Proving Temple's hypothesis for ¹A′, ³A′ and ³A″ in BeHeH⁵⁺ (isosceles triangle with apex angle 90°, R = 0.6 bohr)

Two electrons move in the continuum around fixed nuclei: Be and H are each a distance R from He, at an angle of 90°, where R = 0.6. In atomic units Ĥ = h₁ + h₂ + 1/r₁₂, with h = −∇²/2 − 4/r_Be − 2/r_He − 1/r_H. Energies omit the nuclear repulsion, 2/0.6 + 8/0.6 + 4/0.8485 ≈ 21.381. The point group is Cs, with Be at (0.27, 0, 0), He at (−0.30, −0.19, 0) and H at (−0.49, 0.38, 0). In each of the sectors ¹A′ (totally symmetric), ³A′ and ³A″ (transforming like z), the levels are E₀ ≤ E₁ ≤ …, with each multiplet counted once. How much repulsion must a bound on E₁ keep for Temple's inequality to bound E₀?

Bounds are rounded outwards (lower ones and ρ down, upper ones up). Gaps and widths come from the printed numbers, and the gaps are rounded up.

For a normalized ψ of K symmetrized correlated Gaussians, λ = ⟨Ĥ⟩ is an upper bound and r = (Ĥ − λ)ψ is the residual. If λ < ρ ≤ E₁, then (Ĥ − E₀)(Ĥ − ρ) ≥ 0, which gives Temple's E₀ ≥ λ − ‖r‖²/(ρ − λ). Even with half its kinetic energy, h is certified to stay above −22. So with T the electrons' kinetic energy and any s > 0, Ĥ + c ≥ (T + s)/2 for c = 44 + s/2. Dividing the product by Ĥ + c discounts the residual's short wavelengths, and gives the weighted bound E₀ ≥ λ − μ(ρ + c)/(ρ − λ) for a certified μ ≥ 2⟨r|(T + s)⁻¹|r⟩. Both norms are rounded up far enough to cover the rounding of λ.

The states of h below −1.18 are counted by the eigenvalues above 1 of its Birman–Schwinger kernel. Expanding that in 1950 Sturmians, with a bound on the rest, shows that eigenvalue number 31 is at most 0.938, so there are only 30: 20×a′ + 10×a″. Gaussian orbitals |i⟩ approximate those, and 7×a′ + 3×a″ more, marked °, allow for correlation. Bounds on their residuals prove h ≥ Σ eᵢ|i⟩⟨i| − 1.18(1 − P), where P projects on all 40. These are the main ones used below, with their radius about the centre of charge, their mean inverse distance from each kind of centre (which shows where they sit) and their e:

orbital | √⟨r²⟩ | ⟨1/r_Be⟩ | ⟨1/r_He⟩ | ⟨1/r_H⟩ | e
1a′ | 0.459 | 3.87 | 1.98 | 1.31 | −12.775
2a′ | 0.731 | 1.85 | 2.31 | 1.69 | −7.019
3a′ | 0.925 | 1.32 | 1.35 | 1.42 | −5.323
1a″ | 0.967 | 1.32 | 1.22 | 1.04 | −4.998
4a′ | 1.3 | 1.20 | 0.93 | 0.76 | −4.257
5a′ | 1.7 | 0.86 | 0.91 | 0.90 | −2.972
2a″ | 1.6 | 0.78 | 0.77 | 0.76 | −2.727
3a″ | 1.7 | 0.71 | 0.71 | 0.69 | −2.594
9a′ | 2.1 | 0.65 | 0.65 | 0.66 | −2.467
4a″ | 2.2 | 0.65 | 0.62 | 0.56 | −2.383
11a′ | 3.2 | 0.47 | 0.49 | 0.49 | −1.631
7a″ | 3.1 | 0.44 | 0.43 | 0.43 | −1.530
19a′ | 3.8 | 0.38 | 0.38 | 0.38 | −1.421
21a′° | 1.8 | 1.98 | 1.85 | 1.02 | −0.514
11a″° | 1.6 | 1.33 | 1.29 | 1.25 | −0.257
25a′° | 1.6 | 1.68 | 1.83 | 1.14 | −0.065
27a′° | 0.75 | 3.34 | 1.99 | 2.07 | 3.532

Without repulsion a configuration has its bare energy, the sum of its e. A state with an electron outside P is only known to lie above −12.775 − 1.18 = −13.955, a ceiling on every bound from these orbitals. Bazley's projection restores part of the repulsion: by Cauchy–Schwarz, 1/r₁₂ is at least the operator that is (Q r₁₂ Q)⁻¹ on a set Q of configurations and 0 elsewhere, so that replacement lowers every level. A bound is set either by an eigenvalue of the matrix inside Q or by something left outside. Q starts from the lowest two configurations. Each later step adds the lowest one outside if that holds the bound down, and otherwise the one that gains most at that step. The first few give a certificate: with their bare energies D on a diagonal and a rounded matrix M ≥ Q r₁₂ Q, completing squares in D + M⁻¹ − x leaves as many negative ones as there are eigenvalues below x. That is done with the exact M⁻¹ and shown rounded, without terms under 0.0005, and rounding M and x can leave it a little below the table's row for the same configurations. The conclusions use each table's last row, and not these short certificates. Each table also shows how far below λ the two bounds on E₀ fall with that ρ, rounded up.

¹A′ has 27·28/2 (a′⊗a′) + 13·14/2 (a″⊗a″) = 469 configurations. With K = 256 (59 s), λ = −23.2117953, ‖r‖² = 1.06, s = 10, c = 49 and μ = 7.73×10⁻⁶.

added to Q | its bare energy | ρ set by | ρ | ρ − λ | Temple gap | weighted gap
nothing |  | 1a′ 2a′ | −19.794 | 3.4177953 | 0.311 | 0.0000661
(1a′)² | −12.775 − 12.775 = −25.550 | 1a′ 2a′ | −19.794 | 3.4177953 | 0.311 | 0.0000661
1a′ 2a′ | −12.775 − 7.019 = −19.794 | Q's matrix | −18.404 | 4.8077953 | 0.221 | 0.0000492
1a′ 5a′ | −12.775 − 2.972 = −15.747 | Q's matrix | −18.361 | 4.8507953 | 0.219 | 0.0000489
1a′ 21a′° | −12.775 − 0.514 = −13.289 | Q's matrix | −18.330 | 4.8817953 | 0.218 | 0.0000486
1a′ 11a′ | −12.775 − 1.631 = −14.406 | Q's matrix | −18.299 | 4.9127953 | 0.216 | 0.0000484
1a′ 27a′° | −12.775 + 3.532 = −9.243 | Q's matrix | −18.264 | 4.9477953 | 0.215 | 0.0000481
all 469 |  | Q's matrix | −18.137 | 5.0747953 | 0.209 | 0.0000471

Dropping the repulsion already gives ρ > λ. For the first three, with x = −18.365:

rows of M | rows of M⁻¹, to four decimals | diagonal of D + M⁻¹ − x
0.547  −0.098  −0.022 | 1.8776  0.2629  0.0572 | −5.3074
−0.098  0.744  −0.203 | 0.2629  1.4274  0.1785 | −0.0016
−0.022  −0.203  1.656 | 0.0572  0.1785  0.6265 | 3.2445

The quadratic form is about −5.307(v₁ − 0.050v₂ − 0.011v₃)² + 3.245(v₃ + 0.056v₂)² + 0.0013v₂². Outside Q nothing is below 1a′ 3a′ at −18.098, so E₁ ≥ −18.365, against the table's −18.361.

³A′ has 27·26/2 (a′⊗a′) + 13·12/2 (a″⊗a″) = 429 configurations. With K = 256 (60 s), λ = −18.549542, ‖r‖² = 1.22, s = 10, c = 49 and μ = 2.99×10⁻⁵.

added to Q | its bare energy | ρ set by | ρ | ρ − λ | Temple gap | weighted gap
nothing |  | 1a′ 3a′ | −18.098 | 0.451542 | 2.71 | 0.002047
1a′ 2a′ | −12.775 − 7.019 = −19.794 | 1a′ 3a′ | −18.098 | 0.451542 | 2.71 | 0.002047
1a′ 3a′ | −12.775 − 5.323 = −18.098 | Q's matrix | −17.109 | 1.440542 | 0.847 | 0.000662
1a′ 9a′ | −12.775 − 2.467 = −15.242 | Q's matrix | −17.086 | 1.463542 | 0.834 | 0.000652
1a′ 25a′° | −12.775 − 0.065 = −12.840 | Q's matrix | −17.074 | 1.475542 | 0.827 | 0.000647
1a′ 19a′ | −12.775 − 1.421 = −14.196 | Q's matrix | −17.060 | 1.489542 | 0.820 | 0.000642
3a′ 4a′ | −5.323 − 4.257 = −9.580 | Q's matrix | −17.049 | 1.500542 | 0.814 | 0.000637
all 429 |  | Q's matrix | −16.992 | 1.557542 | 0.784 | 0.000615

Dropping the repulsion already gives ρ > λ. For the first three, with x = −17.087:

rows of M | rows of M⁻¹, to four decimals | diagonal of D + M⁻¹ − x
0.915  −0.022  0.001 | 1.0935  0.0243  0.0024 | −1.6135
−0.022  1.012  −0.244 | 0.0243  1.0178  0.1209 | 0.0068
0.001  −0.244  2.054 | 0.0024  0.1209  0.5012 | 2.3462

The quadratic form is about 2.346(v₃ + 0.001v₁ + 0.052v₂)² − 1.614(v₁ − 0.015v₂)² + 0.0010v₂². Outside Q nothing is below 1a′ 4a′ at −17.032, so E₁ ≥ −17.087, against the table's −17.086.

³A″ has 27·13 (a′⊗a″) = 351 configurations. With K = 256 (89 s), λ = −16.662724, ‖r‖² = 1.41, s = 10, c = 49 and μ = 4.17×10⁻⁵.

added to Q | its bare energy | ρ set by | ρ | ρ − λ | Temple gap | weighted gap
nothing |  | 1a′ 2a″ | −15.502 | 1.160724 | 1.22 | 0.001204
1a′ 1a″ | −12.775 − 4.998 = −17.773 | 1a′ 2a″ | −15.502 | 1.160724 | 1.22 | 0.001204
1a′ 2a″ | −12.775 − 2.727 = −15.502 | 1a′ 3a″ | −15.369 | 1.293724 | 1.09 | 0.001085
1a′ 3a″ | −12.775 − 2.594 = −15.369 | 1a′ 4a″ | −15.158 | 1.504724 | 0.938 | 0.000938
1a′ 4a″ | −12.775 − 2.383 = −15.158 | Q's matrix | −14.865 | 1.797724 | 0.785 | 0.000792
1a′ 7a″ | −12.775 − 1.530 = −14.305 | Q's matrix | −14.851 | 1.811724 | 0.779 | 0.000786
1a′ 11a″° | −12.775 − 0.257 = −13.032 | Q's matrix | −14.839 | 1.823724 | 0.774 | 0.000782
all 351 |  | Q's matrix | −14.811 | 1.851724 | 0.762 | 0.000770

Dropping the repulsion already gives ρ > λ. For the first three, with x = −14.865:

rows of M | rows of M⁻¹, to four decimals | diagonal of D + M⁻¹ − x
1.029  −0.078  −0.014 | 0.9756  0.0482  0.0080 | −1.9324
−0.078  1.577  0.009 | 0.0482  0.6365  −0.0031 | −0.0005
−0.014  0.009  1.651 | 0.0080  −0.0031  0.6058 | 0.1018

The quadratic form is about −1.932(v₁ − 0.025v₂ − 0.004v₃)² + 0.102(v₃ − 0.028v₂)² + 0.0006v₂². Outside Q nothing is below 1a′ 4a″ at −15.158, so E₁ ≥ −15.158.

Below, E₀ is enclosed by λ and the smallest gap. Separate Ritz calculations bound E₁ from above. The width of E₀'s enclosure is given relative to the ionization energy (the ion's ground energy, from a separate trial function, less this level's upper bound: −12.771 + 23.211 = 10.440 for ¹A′, −12.771 + 18.549 = 5.778 for ³A′, −12.771 + 16.662 = 3.891 for ³A″).

sector | leading configurations of E₀ → E₁ (uncertified) | E₀ | width | E₁ | E₁ − E₀
¹A′ | (1a′)² (98%) → 1a′ 2a′ (96%) | [−23.2118424, −23.2117953] | 0.00045% | [−18.137, −18.018] | [5.074, 5.194]
³A′ | 1a′ 2a′ (over 99%) → 1a′ 3a′ (98%) | [−18.550157, −18.549542] | 0.011% | [−16.992, −16.967] | [1.557, 1.584]
³A″ | 1a′ 1a″ (98%) → 1a′ 2a″ (96%) | [−16.663494, −16.662724] | 0.020% | [−14.811, −14.782] | [1.851, 1.882]

The second Ritz value of ψ's Gaussians, −18.005 in ¹A′, −16.824 in ³A′ and −14.657 in ³A″, is above E₁ and would be a false ρ. The lowest triplet is ³A′, as the same methods give ³A″ ≥ −16.663494.